The best order of 5 unequal line charges in a quartic well

5 classical particles move on the x axis: 1 of kind A (charge q = 1, trap energy 0.25x⁴), 2 of kind B (charge q = 2, trap energy 0.5x⁴), 1 of kind C (charge q = 4, trap energy x⁴) and 1 of kind D (charge q = 9, trap energy 2.25x⁴). A pair at distance r adds −qq′ ln r. Find the order in the ground state, and enclose its energy E₀.

Bounds, including the cost of other orders, are rounded outwards (lower ones down, upper ones up), and the closest rival's energy down and its slack up. Percentages come from the printed bounds.

In a fixed order each pair energy is convex in x′ − x, so it lies above its tangent at trial positions, a constant force qq′/r. The particles then decouple. With G the net force on one from the others, minimizing qx⁴/4 − Gx gives E ≥ E_trial − Σ [qx⁴/4 − Gx + ¾(G⁴/q)^(1/3)] for that whole order. Take CBBAD at −1.93, −1.19, −0.51, 0.14, 1.53. For each later particle, a row gives the distance, the pair energy and the force on that particle.
C₁ | 0.74, 2.4088, 10.811 | 1.42, −2.8053, 5.634 | 2.07, −2.9102, 1.932 | 3.46, −44.6857, 10.405
B₂ | 0.68, 1.5426, 5.882 | 1.33, −0.5704, 1.504 | 2.72, −18.0114, 6.618
B₃ | 0.65, 0.8616, 3.077 | 2.04, −12.8331, 8.824
A₄ | 1.39, −2.9637, 6.475
particle | G | qx³ | slack
C₁ | −28.782 | −28.756 | 7.4×10⁻⁶
B₂ | −3.193 | −3.37 | 0.0019
B₃ | −0.385 | −0.265 | 0.0042
A₄ | 0.038 | 0.003 | 0.0044
D₅ | 32.322 | 32.234 | 6.1×10⁻⁵
The rows' pair energies sum to −47.9924 − 17.0392 − 11.9715 − 2.9637, and the trap adds 27.2411. The minimum for CBBAD is therefore in [−52.737, −52.725].

trial for CBBAD | lower | upper | gap/(Σ_pairs qq′)
equal spacing 0.9 from −2.2, matched to the equilibrium | −64 | −48 | 15%
equilibrium rounded to 0.1 | −53.11 | −52.63 | 0.44%
equilibrium rounded to 0.01 | −52.737 | −52.725 | 0.011%
equilibrium rounded to 0.001 | −52.726327 | −52.726243 | 7.7×10⁻⁵%
Here Σ_pairs qq′ = 109.

The closest rival, CBABD, taken at −1.93, −1.19, −0.67, −0.07, 1.53, has the unbalanced forces 0.065, 0.146, −0.103, −0.043, 0.129, so it can't go below its energy less its slack, −52.600 − 0.012 = −52.612. Certifying all 30 orders (up to reflection) at their equilibria, in interval arithmetic, took 0.05 s. The table has the lowest 14 and the highest two.
rank | order | spacings | E, at least
1 | CBBAD | 0.74, 0.67, 0.66, 1.39 | −52.726254
2 | CBABD | 0.74, 0.51, 0.60, 1.60 | −52.601
3 | CABBD | 0.60, 0.48, 0.77, 1.61 | −52.503
4 | BCBAD | 0.70, 0.90, 0.67, 1.40 | −52.385
5 | ACBBD | 0.58, 0.81, 0.78, 1.62 | −52.376
6 | BCABD | 0.70, 0.73, 0.62, 1.62 | −52.275
7 | ABCBD | 0.39, 0.72, 1.04, 1.65 | −51.727
8 | BACBD | 0.39, 0.60, 1.04, 1.65 | −51.72
9 | BBCAD | 0.50, 0.78, 0.96, 1.44 | −51.56
10 | BBACD | 0.49, 0.43, 0.73, 2.03 | −50.75
11 | ABBCD | 0.39, 0.51, 0.87, 2.03 | −50.69
12 | BABCD | 0.38, 0.40, 0.87, 2.03 | −50.66
13 | ADBBC | 0.97, 1.73, 0.72, 0.76 | −50.24
14 | ADBCB | 0.97, 1.76, 0.96, 0.71 | −49.85
29 | BABDC | 0.40, 0.43, 1.61, 1.59 | −42.09
30 | ACDBB | 0.61, 1.88, 1.37, 0.52 | −41.88
The first equilibrium's energy is at most −52.726253. So −52.726254 ≤ E₀ ≤ −52.726253, and the ground state is CBBAD. Any inequivalent order costs at least 0.12 more, about 0.11% of Σ_pairs qq′.